A Landau-level droplet of six bosons at L = 36 with Coulomb repulsion: bounds from smaller clusters

Six bosons in the plane are restricted to one Landau level, with orbitals of angular momentum 0, 1, 2, … and total angular momentum L = 36, which leaves 2,432 states. A pair of relative angular momentum m (even) has the energy V_m = (2m − 1)!!/(2m)!!, which is 1/r in the lowest level, scaled. Bound the least interaction energy E.

Bounds are rounded outwards (lower ones down, upper ones up), the certificate's constant down, and the first term of each S(x) up. Gaps come from the printed numbers.

The energy is Σ V_m n_m, where n_m ≥ 0 is the mean number of pairs with that m, so conditions on the n_m bound it from below. The m of the 15 pairs sum to 6/2 times the part of L that isn't in the centre of mass, so Σ m n_m ≤ 6·36/2 = 108, a mean m ≤ 36/5. The optimum, on the convex hull of V_m, is n₆ = 6 and n₈ = 9, with V₆ = 231/1024 and V₈ ≈ 0.1964, so E ≥ 6·(231/1024) + 9·0.1964 → 3.12.

The guiding-centre structure factor at wave number √x is a mean square. Averaged over directions, that says S(x) = 3 exp(x/2) + Σ n_m L_m(x) ≥ 0, with Laguerre's L_m. With the first term rounded up, that optimum has S(0.5) ≈ 3.86 + 6·(−0.5041) + 9·(−0.4984) ≈ −3.7. Imposing it at 19 points up to x = 5 gives 3.48, at n₄ ≈ 9.88, n₁₂ ≈ 1.61 and n₁₄ ≈ 3.51 (rounded afterwards). The rounded certificate is V_m ≥ 0.3721 − 0.0154 m + 0.113 L_m(0.5) for m = 0, 2, …, 36, so E ≥ 15·0.3721 − 0.0154·108 − 0.113·3.86 ≥ 3.48.

Clusters give another bound. Let e_k(M) be the least energy of k particles with angular momentum M. Any k of the six have the same energy per pair as the whole, and a mean internal M ≤ 36(k − 1)/5, so the lower convex hull of e_k over all M ≤ 36 bounds that energy. Only M near the mean are listed, but the hull also takes in the others, bounded by diagonalization or by the hull for k − 1.
k = 3, mean M ≤ 72/5: for M = 10 to 19, e₃ ≥ 0.8102, 0.7854, 0.6984, 0.6984, 0.6811, 0.6234, 0.6234, 0.6119, 0.5682, 0.5682. The hull rests on M = 12 and 15, so E ≥ (15/3)·[(1/5)·0.6984 + (4/5)·0.6234] ≥ 3.19.
k = 4, mean M ≤ 108/5: for M = 17 to 26, e₄ ≥ 1.569, 1.5241, 1.4919, 1.3977, 1.3977, 1.3721, 1.348, 1.2702, 1.2702, 1.2504. The hull rests on M = 20 and 24, so E ≥ (15/6)·[(3/5)·1.3977 + (2/5)·1.2702] ≥ 3.36.
k = 5, mean M ≤ 144/5: for M = 24 to 33, e₅ ≥ 2.5985, 2.5203, 2.5203, 2.473, 2.4003, 2.3819, 2.2982, 2.2982, 2.243, 2.225. The hull rests on M = 25 and 30, so E ≥ (15/10)·[(6/25)·2.5203 + (19/25)·2.2982] ≥ 3.52.

From above, the best single configuration, in the orbitals 0¹ 4³ 12² (exponents are occupations), has n₀, n₂, …, n₁₄ ≈ 1.69, 4.47, 1.58, 1.75, 2.37, 0.44, 0.29, 1.65 and, from all its unrounded n_m, E ≤ 5.13. Diagonalization gives 0.0008, 3.44, 2.68, 1.96, 1.92, 1.71, 1.35, 0.96 and E ≤ 3.64.
bound | largest matrix | E ≥ | gap/3.64 | time
pairs | 1 | 3.12 | 14% | –
pairs and S(x) | 1 | 3.48 | 4.4% | 9 ms
k = 3 | 40 | 3.19 | 12% | 20 ms
k = 4 | 321 | 3.36 | 7.7% | 0.2 s
k = 5 | 1226 | 3.52 | 3.3% | 2 s

For L = 33 to 38, the best of these methods, rerun at each L, put E in [3.68, 3.86], [3.63, 3.78], [3.58, 3.70], [3.52, 3.64], [3.47, 3.64], [3.42, 3.60].